Relaxation rate of a birth–death process with saturable gain

A count n = 0, 1, 2, … rises by one at rate b(n) = 6(n + 1)/(n + 2) (saturable gain) and falls by one at rate d(n) = 0.02n(n − 1)(n − 2) + 0.1n(n + 4) (three-body loss + recombination with an excess partner). Bound the generator's gap Δ, with no cut-off on n.

Bounds are rounded outwards (lower ones down, upper ones up), and the constant B in Hardy's inequality is rounded up. Percentages come from the printed bounds.

For any observable f, the differences f(n+1) − f(n) decay under a tridiagonal matrix whose row n is −d(n), a(n) = b(n) + d(n+1), −b(n+1). Constants drop out, so its lowest level is Δ. A positive trial vector with successive ratios v(n) gives Chen's Barta-type bound Δ ≥ inf κ(n), κ = a(n) − d(n)/v(n−1) − b(n+1)v(n).
With v = 1, κ = (3n⁴ + 22n³ + 78n² + 167n − 150)/[50(n + 2)(n + 3)], and runs −0.5, 0.2, 0.72, 1.26, 1.88, 2.59, …. Its least value is at n = 0, and gives no bound.

From π(n+1)/π(n) = b(n)/d(n+1), the equilibrium π runs 0.0047, 0.028, 0.094, 0.19, 0.25, 0.22, 0.13, 0.059, 0.019, 0.0048, …, with median 4. Hardy's inequality gives Δ ≥ 1/(4B), where B is the largest product of a tail's probability and the resistance Σ1/(πb) between it and the median. From the unrounded π, the largest on each side are 0.1267 × 3.462 for n ≤ 2 and 0.2171 × 1.699 for n ≥ 6. So Δ ≥ 1/(4 × 0.439) ≥ 0.569.

To force κ ≥ x, take p(n) = b(n+1)v(n) from the pivots p(n) = a(n) − x − b(n)d(n)/p(n−1):
n | b | d | a | p at x = 1.59, rounded down | at 1.6, up
0 | 3 | 0 | 3.5 | 1.91 | 1.9
1 | 4 | 0.5 | 5.2 | 2.56 | 2.55
2 | 4.5 | 1.2 | 6.72 | 3.02 | 3.01
3 | 4.8 | 2.22 | 8.48 | 3.36 | 3.34
4 | 5 | 3.68 | 10.7 | 3.63 | 3.6
5 | 36/7 | 5.7 | 474/35 | 3.87 | 3.8
6 | 5.25 | 8.4 | 17.15 | 4.16 | 3.95
7 | 16/3 | 11.9 | 1624/75 | 4.8 | 3.99
8 | 5.4 | 16.32 | 27.18 | 7.23 | 3.5
9 | 60/11 | 21.78 | 1862/55 | – | −1.68
As p(8) ≥ b(9), continue with v = 1. Then κ(9 + j) − 1.59 ≥ (6j⁴ + 260j³ + 4101j² + 27673j + 65796)/[100(j + 11)(j + 12)] ≥ 0, so Δ ≥ 1.59. The pivot −1.68 shows that a finite block has a level at or below 1.6, so Δ ≤ 1.6.

The same two tests, with x optimized:
pivots kept | tail v | Δ ≥ | Δ ≤ | width over the best upper bound | seconds
2 | 1 | 0.110 | 2.71 | 163% | 0.1
3 | 1 | 0.557 | 2.31 | 110% | 0.1
5 | 1 | 1.27 | 1.86 | 37% | 0.1
7 | 1 | 1.563 | 1.644 | 5.1% | 0.1
9 | 1 | 1.5943 | 1.5986 | 0.27% | 0.1
10 | 1 | 1.59536 | 1.59605 | 0.043% | 0.1
12 | 1 | 1.59553 | 1.59554 | <0.001% | 0.1

So 1.59553 ≤ Δ ≤ 1.59554, a width of under 0.001% of the upper bound. Hardy reaches 36% of that bound. The test function n has ⟨b⟩/Var n ≈ 4.97/2.56, about 1.22 times that bound (uncertified).